Borromean windows of AABC and its parts, in two-Yukawa wells

Particles move in the three-dimensional continuum at zero total momentum, with H = Σkᵢpᵢ² + gΣxᵢⱼ v(rᵢⱼ), p = −i∇ and v(r) = 2.5 exp(−2r)/r − exp(−r)/r. Here k = ħ²/2m is 1 for A, 1 for B and 1 for C, and x is 0.8 for AA, 1 for AB, 0.7 for AC and 1 for BC. Like particles are bosons. For AAB, AAC, ABC and AABC, numbered as written, bound the critical g above which H has negative spectrum. Which can be bound while none of their parts is?

Bounds are rounded outwards (lower ones down, upper ones up), which can only narrow a proved window. The table's ratios come from the printed bounds, and are also rounded outwards.

Counting nodes at zero energy shows that p² + gv first binds at g₀ ∈ [7.5426, 7.5427]. So a pair binds at g₀(kᵢ + kⱼ)/x, which is in [18.856, 18.857] for AA, [15.085, 15.086] for AB, [21.550, 21.551] for AC and [15.085, 15.086] for BC.
If the kinetic energy T is at least Σaᵢⱼpᵢⱼ², with each pᵢⱼ conjugate to rᵢⱼ, then H ≥ 0 for g ≤ g₀ min(a/x). The naive shares (kᵢ + kⱼ)/(number of bodies − 1) drop each pair's overall motion, and Hall and Post's (kᵢ + kⱼ)(mᵢ + mⱼ)/Σm do not. Better still, take a simplex with squared edges Dᵢⱼ, put (Dⱼₗ − Dᵢₗ)/2Dᵢⱼ of each spectator's pₗ into pᵢⱼ, match T whenever pᵢ = −pⱼ and the rest vanish, and tune D until a is nearly proportional to x. Shares and their equations are exact rationals, used unrounded, and decimals of a/x are rounded down. In the other direction, a trial state has negative energy above g = ⟨T⟩/⟨−Σxv⟩.

AAB. For AA and AB, the naive a/x = (5/4, 1) gives 7.542, and Hall and Post's (5/3, 4/3) gives 10.056. Edges D₁₂ = 23 and D₁₃ = 21 give p₁₂ = (p₁ − p₂)/2 and p₁₃ = (p₁ − p₃)/2 − (1/21)p₂. Matching needs
a₁₂ + 0.5998 a₁₃ ≈ 2
(1/4) a₁₂ + 1.2046 a₁₃ ≈ 2
so T ≈ 1.147 p₁₂² + 1.422 (p₁₃² + p₂₃²). Now a/x ≥ (1.433, 1.422), and nothing binds up to 10.725.

AAC. For AA and AC, the naive a/x = (5/4, 10/7) gives 9.428, and Hall and Post's (5/3, 40/21) gives 12.571. Edges D₁₂ = 13 and D₁₃ = 14 give p₁₂ = (p₁ − p₂)/2 and p₁₃ = (p₁ − p₃)/2 + (1/28)p₂. Matching needs
a₁₂ + (169/392) a₁₃ = 2
(1/4) a₁₂ + (1009/784) a₁₃ = 2
so T = (2684/1849) p₁₂² + (2352/1849) (p₁₃² + p₂₃²). Now a/x ≥ (1.814, 1.817), and nothing binds up to 13.682.

ABC. For AB, AC and BC, the naive a/x = (1, 10/7, 1) gives 7.542, and Hall and Post's (4/3, 40/21, 4/3) gives 10.056. Edges D₁₂ = 21, D₁₃ = 24 and D₂₃ = 21 give p₁₂ = (p₁ − p₂)/2 − (1/14)p₃, p₁₃ = (p₁ − p₃)/2 and p₂₃ = (p₂ − p₃)/2 + (1/14)p₁. Matching needs
a₁₂ + (1/4) a₁₃ + (9/49) a₂₃ = 2
(16/49) a₁₂ + a₁₃ + (16/49) a₂₃ = 2
(9/49) a₁₂ + (1/4) a₁₃ + a₂₃ = 2
so T = (147/100) p₁₂² + (26/25) p₁₃² + (147/100) p₂₃². Now a/x ≥ (1.470, 52/35, 1.470), and nothing binds up to 11.087.

AABC. For AA, AB, AC and BC, the naive a/x = (5/6, 2/3, 20/21, 2/3) gives 5.028, and Hall and Post's (5/4, 1, 10/7, 1) gives 7.542. Edges D₁₂ = 50, D₁₃ = 45, D₁₄ = 52 and D₃₄ = 46 give p₁₂ = (p₁ − p₂)/2, p₁₃ = (p₁ − p₃)/2 − (1/18)p₂ − (1/15)p₄, p₁₄ = (p₁ − p₄)/2 + (1/52)p₂ + (1/104)p₃ and p₃₄ = (p₃ − p₄)/2 + (7/92)(p₁ + p₂). Matching needs
a₁₂ + (50/81) a₁₃ + 0.4623 a₁₄ ≈ 2
(1/4) a₁₂ + (97/81) a₁₃ + 0.2406 a₁₄ + 0.1797 a₃₄ ≈ 2
(1/4) a₁₂ + 0.3212 a₁₃ + 1.2696 a₁₄ + 0.3319 a₃₄ ≈ 2
0.3756 a₁₃ + 0.5194 a₁₄ + a₃₄ ≈ 2
so T ≈ 0.9234 p₁₂² + 1.143 (p₁₃² + p₂₃²) + 0.8027 (p₁₄² + p₂₄²) + 1.154 p₃₄². Now a/x ≥ (1.154, 1.142, 1.146, 1.153), and nothing binds up to 8.613.

Sums of correlated Gaussians (their number and time in brackets) give upper bounds. The last column is the critical g relative to the g at which one of the cluster's pairs first binds, so it is at most 1.
cluster | critical g ≥ | ≤, small basis | ≤, large basis | ratio
AAB | 10.725 | 13.342 (8, 0.2 s) | 13.062 (32, 1.2 s) | [0.710, 0.866]
AAC | 13.682 | 17.224 (8, 0.2 s) | 16.678 (32, 1.7 s) | [0.725, 0.885]
ABC | 11.087 | 14.031 (8, 0.1 s) | 13.472 (32, 0.8 s) | [0.734, 0.894]
AABC | 8.613 | 11.797 (10, 0.3 s) | 11.407 (48, 7.7 s) | [0.570, 0.757]
AAB is bound with no bound part for 13.062 < g ≤ 15.085. AAC is bound with no bound part for 16.678 < g ≤ 18.856. ABC is bound with no bound part for 13.472 < g ≤ 15.085. AABC has negative spectrum before any pair does, but AAB is only excluded up to 10.725, so which of them binds first is undecided.